Free energy of a spin-1 Heisenberg cluster of seven sites

Quantum spins a, b, c, d, e, f, g of size 1 have H = ΣJ S·S′ = −(a·b + a·c + b·c) + a·e + a·g + b·d + b·f + c·d + c·f. With ħ and Boltzmann's constant 1, bound F = −T ln Z at T = 2.

Bounds are rounded outwards (lower ones down, upper ones up), and the gaps between them come from the printed numbers.

There are 3⁷ = 2187 states. With X = S(S + 1) = 2, the means mₙ of Hⁿ over them are m₁ = 0, m₂ = ΣJ²XX′/3 = (3×2² + 6×2²)/3 = 12 and, with three triangles, abc, bcd and bcf, m₃ = (2/3)ΣΠ(JX) − ΣJ³XX′/6 = (2/3)(−3×8) − 12/6 = −18. Exact integer traces give the next ones as 1240/3, −14690/9, 616528/27, −3868270/27.

Adding angular momenta, −b·(a + c) ≥ −2, −a·c ≥ −1, a·(e + g) ≥ −3, d·(b + c) ≥ −3 and f·(b + c) ≥ −3, so H ≥ −12. Likewise −(a·b + a·c + b·c) ≤ 3, a·(e + g) ≤ 2, d·(b + c) ≤ 2 and f·(b + c) ≤ 2, so H ≤ 9.

Z/2187 is the mean over the spectrum of φ(x) = exp(−(1/2)x), whose derivatives alternate in sign. A Gauss, Radau or Lobatto rule replaces the spectrum by a few weighted nodes with the same first K moments. It fixes none, one or both of those two ends as nodes, and the others are the roots of an orthogonal polynomial. By Hermite's remainder it overestimates Z if it has a node at −12, and otherwise underestimates it.
K = 2: Radau gives (1/13) φ(−12) + (12/13) φ(1) ≈ 31.03 + 0.56, so F ≥ −22.287.
   Radau gives (27/31) φ(−4/3) + (4/31) φ(9) ≈ 1.6964 + 0.0014, so F ≤ −16.439.
K = 3: Lobatto gives (55/1323) φ(−12) + 0.8846 φ(−3/16) + (76/1029) φ(9) ≈ 16.77 + 0.97 + 0.0008, so F ≥ −21.133.
   Gauss, from the roots of 2x² + 3x − 24, gives 0.3942 φ((−3 − √201)/4) + 0.6058 φ((−3 + √201)/4) ≈ 3.375 + 0.150, so F ≤ −17.900.
K = 4: Radau, from the roots of 342x² − 214x − 3377, gives 0.01501 φ(−12) + 0.5128 φ(−2.845) + 0.4722 φ(3.471) ≈ 6.055 + 2.127 + 0.083, so F ≥ −19.605.
   Radau, from the roots of 495x² + 1833x − 4486, gives 0.2669 φ(−5.386) + 0.70515 φ(1.683) + 0.027905 φ(9) ≈ 3.944 + 0.304 + 0.0003, so F ≤ −18.273.
K = 5: Lobatto, from the roots of 201591x² + 297249x − 1911178, gives 0.0093675 φ(−12) + 0.3797 φ(−3.903) + 0.59416 φ(2.429) + 0.016808 φ(9) ≈ 3.779 + 2.673 + 0.176 + 0.0002, so F ≥ −19.164.
   Gauss, from the roots of x³ + 3.2856x² − 29.516x − 21.428, gives 0.12263 φ(−7.0440) + 0.5918 φ(−0.6847) + 0.2856 φ(4.443) ≈ 4.151 + 0.833 + 0.031, so F ≤ −18.605.
K = 6: Radau, from the roots of x³ + 0.3995x² − 27.71x + 7.071, gives 0.004610 φ(−12) + 0.20031 φ(−5.5864) + 0.5875 φ(0.2567) + 0.2076 φ(4.930) ≈ 1.860 + 3.272 + 0.517 + 0.018, so F ≥ −18.850.
   Radau, from the roots of x³ + 6.00566x² − 19.4437x − 46.0782, gives 0.082509 φ(−7.7476) + 0.49821 φ(−1.719) + 0.41125 φ(3.461) + 0.0080348 φ(9) ≈ 3.971 + 1.177 + 0.073 + 9×10⁻⁵, so F ≤ −18.685.

Twenty traces took 4 s. Gaps are relative to −T ln 2187 − F, which is 3.37 at the last row's midpoint, and some odd K are skipped.
K | F ≥ | F ≤ | gap
6 | −18.850 | −18.685 | 4.9%
7 | −18.788 | −18.734 | 1.6%
8 | −18.758 | −18.744 | 0.42%
9 | −18.7523 | −18.7490 | 0.098%
10 | −18.75039 | −18.74974 | 0.019%
12 | −18.750058 | −18.750033 | 0.00074%
14 | −18.75004478 | −18.75004412 | 2.0×10⁻⁵%
For the lower bound at K = 6, the bond-by-bond floor −15 gives −18.989, and the floor −11.16 from a certified diagonalization gives −18.820.

The susceptibility has χT = tr M²e^(−H/T)/Z, with M = ΣSᶻ. The same rules bound that trace, on the spectrum weighted by M², and it is divided by the opposite bound on Z. The mean of M² over all states is ΣX/3 = 14/3, that of M²H is (2/9)ΣJXX′ = 8/3, and higher powers of H give 1276/27, 356/27, 100012/81, −374332/243. With K = 12:
T | F ≥ | F ≤ | χT ≥ | χT ≤
8 | −62.317 | −62.316 | 4.266 | 4.267
4 | −32.417 | −32.416 | 3.752 | 3.753
2 | −18.751 | −18.750 | 2.671 | 2.672
1 | −13.534 | −13.524 | 1.45 | 1.49
1/2 | −12.09 | −11.80 | 0.46 | 1.89